The best shape of cluster for the infinite-U Hubbard model on a chain with pentagons and four sites per cell at n = 1/4

Spin-½ electrons move on an infinite one-dimensional lattice with sites A, B, C and D in each cell, and the operators c are projected so that no site is doubly occupied. Each cell's bonds, with the far end's cell offset in brackets, are of three types:
  α: A–D, D–A(1)
  β: B–D, C–D
  γ: B–B(1), C–C(1)
Coordination numbers are 2 for A, 3 for B and C, and 4 for D.

  H = −Σ_bonds t T_ij,

with T_ij = Σ_σ (c†_iσ c_jσ + h.c.) and n_i = n_i↑ + n_i↓. Here t = 1. There are n = 1/4 electrons per site, or 1 per cell, and e is the ground-state energy per site.

Which of these clusters of seven sites gives the highest lower bound on e? Sites are named by position, so B1 is site B of cell 1.
  (a) B0 D0 A1 B1 B2 B3 B4
  (b) B0 B1 A2 B2 D2 B3 B4
  (c) A0 B0 D0 A1 B1 B2 B3
  (d) B0 B1 A2 B2 D2 A3 D3
  (e) B0 C0 D0 A1 B1 C1 B2
  (f) A0 B0 C0 D0 A1 B1 C1
  (g) A0 B0 C0 D0 B1 C1 D1
  (h) A0 B0 C0 D0 A1 B1 D1
  (i) B0 C0 D0 A1 B1 C1 D1

Bounds are rounded outwards (lower ones down, upper ones up). Gaps come from the printed numbers.

Averaging a ground state over the lattice's symmetries keeps its energy and gives equivalent terms equal means. The equivalent sites are B ~ C. So if a cluster operator h has the same total coefficient, for each type of term, as one cell of H − μ Σ n_i, then 4e − μ = ⟨h⟩, which is at least the lowest level λ of h over all sectors of particle number and Sᶻ. Each bound has its own best μ, and a cluster's means refer to a mixture of the lowest states of h with the right density. A cell has two α bonds, two β bonds and two γ bonds, so with the sites numbered as listed, equal weights are:
cluster | bonds | shape | weight of a bond (α, β, γ) | of a site (A, B, D)
(a) | α 23, β 12, γ 14 45 56 67 | path | 2, 2, 1/2 | 1, 2/5, 1
(b) | α 35, β 45, γ 12 24 46 67 | tree | 2, 2, 1/2 | 1, 2/5, 1
(c) | α 13 34, β 23, γ 25 56 67 | tree | 1, 2, 2/3 | 1/2, 1/2, 1
(d) | α 35 56 67, β 45, γ 12 24 | tree | 2/3, 2, 1 | 1/2, 2/3, 1/2
(e) | α 34, β 13 23, γ 15 26 57 | tree | 2, 1, 2/3 | 1, 2/5, 1
(f) | α 14 45, β 24 34, γ 26 37 | tree | 1, 1, 1 | 1/2, 1/2, 1
(g) | α 14, β 24 34 57 67, γ 25 36 | 6-ring, one dangling site | 2, 1/2, 1 | 1, 1/2, 1/2
(h) | α 14 45 57, β 24 34 67, γ 26 | 5-ring, two dangling sites | 2/3, 2/3, 2 | 1/2, 2/3, 1/2
(i) | α 34 47, β 13 23 57 67, γ 15 26 | two 5-rings | 1, 1/2, 1 | 1, 1/2, 1/2

Upper bounds come from trial states. Uncorrelated sites, filled at random, have energy 0. A Fermi sea with one fixed spin direction on each site (a net spin of 0.12 per site) gives e ≤ −0.5489. Matrix-product states of bond dimension 16, 40 and 100 give e ≤ −0.5763, −0.5843 and −0.5857. A gap is the distance from a lower bound to −0.5857, relative to the energy 0.5857 gained over the uncorrelated sites.

Each bound is at its best μ. N lists the particle numbers in one optimal mixture, with uncertified probabilities.
cluster | equal weights | optimized weights | gap | N | seconds
(a) | −0.8204 | −0.7374 | 26% | 1 (0.368), 2 (0.605), 3 (0.027) | 0.3
(b) | −0.8002 | −0.7204 | 23% | 1 (0.37), 2 (0.63) | 0.2
(c) | −0.7678 | −0.7155 | 22% | 1 (0.37), 2 (0.62), 3 (0.01) | 0.2
(d) | −0.7861 | −0.7061 | 21% | 1 (0.27), 2 (0.73) | 0.2
(e) | −0.7302 | −0.7075 | 21% | 1 (0.29), 2 (0.71) | 0.2
(f) | −0.7075 | −0.6955 | 19% | 1 (0.29), 2 (0.71) | 0.1
(g) | −0.7492 | −0.7098 | 21% | 1 (0.17), 2 (0.83) | 0.2
(h) | −0.7803 | −0.6957 | 19% | 1 (0.30), 2 (0.70) | 0.2
(i) | −0.6946 | −0.6946 | 19% | 1 (0.14), 2 (0.86) | 0.1

Cluster (i) is best either way. Reweighting helps (h) most, by 0.0846.

The weights of (a), at μ = −2.42, round to
  h = −2 T_23 − 2 T_12 − 1.07 T_14 − 0.73 T_45 − 0.2 T_56 + 2.42 n_3 + 3 n_1 + 1.1 n_4 + 0.59 n_5 + 0.15 n_6 + 2.42 n_2.
With 0, 1, 2, … electrons the lowest levels are about 0.00, −0.529, −0.531, −0.531, −0.24, 1.16, 4.18, 9.68. The proved minimum gives e ≥ [−0.5306 − 2.42]/4 ≥ −0.7377. A separate certificate, not shown, has less rounded coefficients, and its own minimum over all particle numbers gives −0.7374.

For (i) the weights, at μ = −2.39, round to
  h = −2(T_34 + T_47)/2 − 2(T_13 + T_23 + T_57 + T_67)/4 − 2(T_15 + T_26)/2 + 2.39 n_4 + 4.78(n_1 + n_2 + n_5 + n_6)/4 + 2.39(n_3 + n_7)/2.
The levels are about 0.00, −0.386, −0.389, 0.21, 1.43, 3.62, 6.10, 9.56. The proved minimum gives e ≥ [−0.3886 − 2.39]/4 ≥ −0.6947. A separate certificate with less rounded coefficients gives −0.6946.

The gap 0.1089 of (i) splits among the terms of H by the difference of their uncertified means:
term | coefficient per site | mean in the bound | in the best trial state | part of the gap
T_ij on α bonds | −0.5 | 0.3581 | 0.3846 | −0.013
T_ij on β bonds | −0.5 | 0.4631 | 0.4784 | −0.008
T_ij on γ bonds | −0.5 | 0.5679 | 0.3085 | 0.130

Two shapes can share H, each adding its own λ. Pairing (i) with (b) gives −0.6855, with (a) −0.6897, with (c) −0.6909, with (d) −0.6935, with (e) −0.6937 and with (f) −0.6945, and pairing it with (g) or (h) gains nothing at this precision.

Result: −0.6855 ≤ e ≤ −0.5857, a gap of 17%. The lower bound comes from pairing (i) with (b), by a separate certificate that is not shown. The best mean-field energy found, −0.5489, is too high by 0.0368 to 0.1366.